Delsarte–Yudin bounds for 51 quaternionic lines on ℍP² with the Coulomb repulsion 1/r

N = 51 lines in quaternionic 3-space act as classical particles. Unit vectors x and y have the distance r = √(1 − |⟨x,y⟩|²). The energy E sums 1/r over all 1275 pairs, and E₀ is its minimum.

Bounds are rounded outwards (lower ones down, upper ones up). Gaps come from the printed bounds, and shares of the gap are rounded so that they add up.

With t = |⟨x,y⟩|², a pair has f(t) = 1/(1 − t)^(1/2). The zonal polynomials of ℍP² are P₁ = (3t − 1)/2, P₂ = (28t² − 21t + 3)/10, P₃ = (30t³ − 36t² + 12t − 1)/5, P₄ = (99t⁴ − 165t³ + 90t² − 18t + 1)/7, … By the addition theorem, each structure factor S_k = 1 + (2/51) Σ_pairs P_k(t) is a sum of squares. For h = Σ c_k P_k,
E = 1300.5 c₀ − 25.5 h(1) + Σ_pairs (f − h) + 25.5 Σ_(k≥1) c_k S_k,
so E₀ ≥ 1300.5 c₀ − 25.5 h(1) if h ≤ f and c₁, c₂, … ≥ 0.

Where should h touch f? The uniform moments are ⟨t^j⟩ = 1/3, 1/7, 1/14, 5/126, … If S₁ to S_m vanished, a particle's 50 partners would have Σ t^j = 51⟨t^j⟩ − 1 = 16, 44/7, 37/14, 43/42, … up to j = m. Rule m, the Gauss or Radau quadrature for these sums, puts w partners at each root t of a polynomial. As f's derivatives are nonnegative, its Hermite interpolant there is an h ≤ f. Each has c_k ≥ 0, and proves E₀ ≥ 25.5 Σ w f. The last column is the rule's own 1 + Σ w P_(m+1)(t), which no real configuration can make negative. All entries are calculated from the unrounded t and w.
m | polynomial | t (w) | f(t) | lower bound | S_(m+1)
1 | 25t − 8 | 8/25 (50) | 1.213 | 1546.1 | −3.3
2 | t(28t − 11) | 0 (9.27), 11/28 (40.73) | 1.000, 1.283 | 1569.30 | −1.0
3 | 168t² − 91t + 8 | 0.110 (17.34), 0.431 (32.66) | 1.060, 1.326 | 1573.144 | 1.5
At m = 4, the rule has a root outside (0, 1). Rule 3 has S₅ = 1.5, S₆ = 0.47, S₇ = 1.1, S₈ = 1.2, S₉ = 0.93, and nothing negative up to k = 16, so by duality those degrees add nothing.

For an explicit h of degree 3, round the nodes to 0.1, 0.1, 0.45, 0.45 (doubled where h is tangent). Calculated unrounded and shown to 6 decimals, f's divided differences are
order 0: 1.054093, 1.054093, 1.3484, 1.3484
order 1: 0.585607, 0.840878, 1.225818
order 2: 0.729345, 1.099829
order 3: 1.058528
h = 1.054093 + 0.585607(t − 0.1) + 0.729345(t − 0.1)² + 1.058528(t − 0.1)²(t − 0.45)
= 0.998062 + 0.545591t + 0.041302t² + 1.058528t³
= 1.261435 + 0.737221 P₁ + 0.468405 P₂ + 0.176421 P₃.
Here f − h = (t − 0.1)²(t − 0.45)² f⁽⁴⁾(ξ)/24 ≥ 0, h(1) = 2.643482 and E₀ ≥ 1573.08.

The best of 1000 numerical descents has, numerically, 51 inequivalent sites, with t from 0.003 to 0.539. Its verified energy gives 1573.144 ≤ E₀ ≤ 1573.738. Random positions average 1619.05, so the correlation energy (the amount that the upper bound saves) is 45.31. Relative to the correlation energy, the gap is 61% at degree 1, 9.8% at 2 and 1.3% at 3.

Of the remaining gap of 0.594, Σ (f − h) supplies 81.7% (all shares are uncertified, and from unrounded values). Here the trial's pairs are assigned to the relaxed optimum's nearest shell in t:
r | partners, relaxed | partners, trial | share of gap
0.754 | 32.7 | 32.43 | 48.2%
0.943 | 17.3 | 17.57 | 33.5%
The S_k supply 18.3%. Forbidding P_k at degree 3 adds the last column to the relative gap. A 0 means zero within the solvers' tolerance.
k | c_k | relaxed S_k | trial S_k | share of gap | loss
1 | 0.733 | 0 | 4.8×10⁻⁶ | under 0.1% | 497%
2 | 0.458 | 0 | 0.00053 | 1.1% | 60%
3 | 0.170 | 0 | 0.024 | 17.2% | 8.5%

No slack term can exceed the gap, so a ground state has every r ≥ 0.35 (by interval bounds on the last f − h; the trial's least is 0.679) and S₁ ≤ 0.594/(25.5c₁) ≤ 0.032.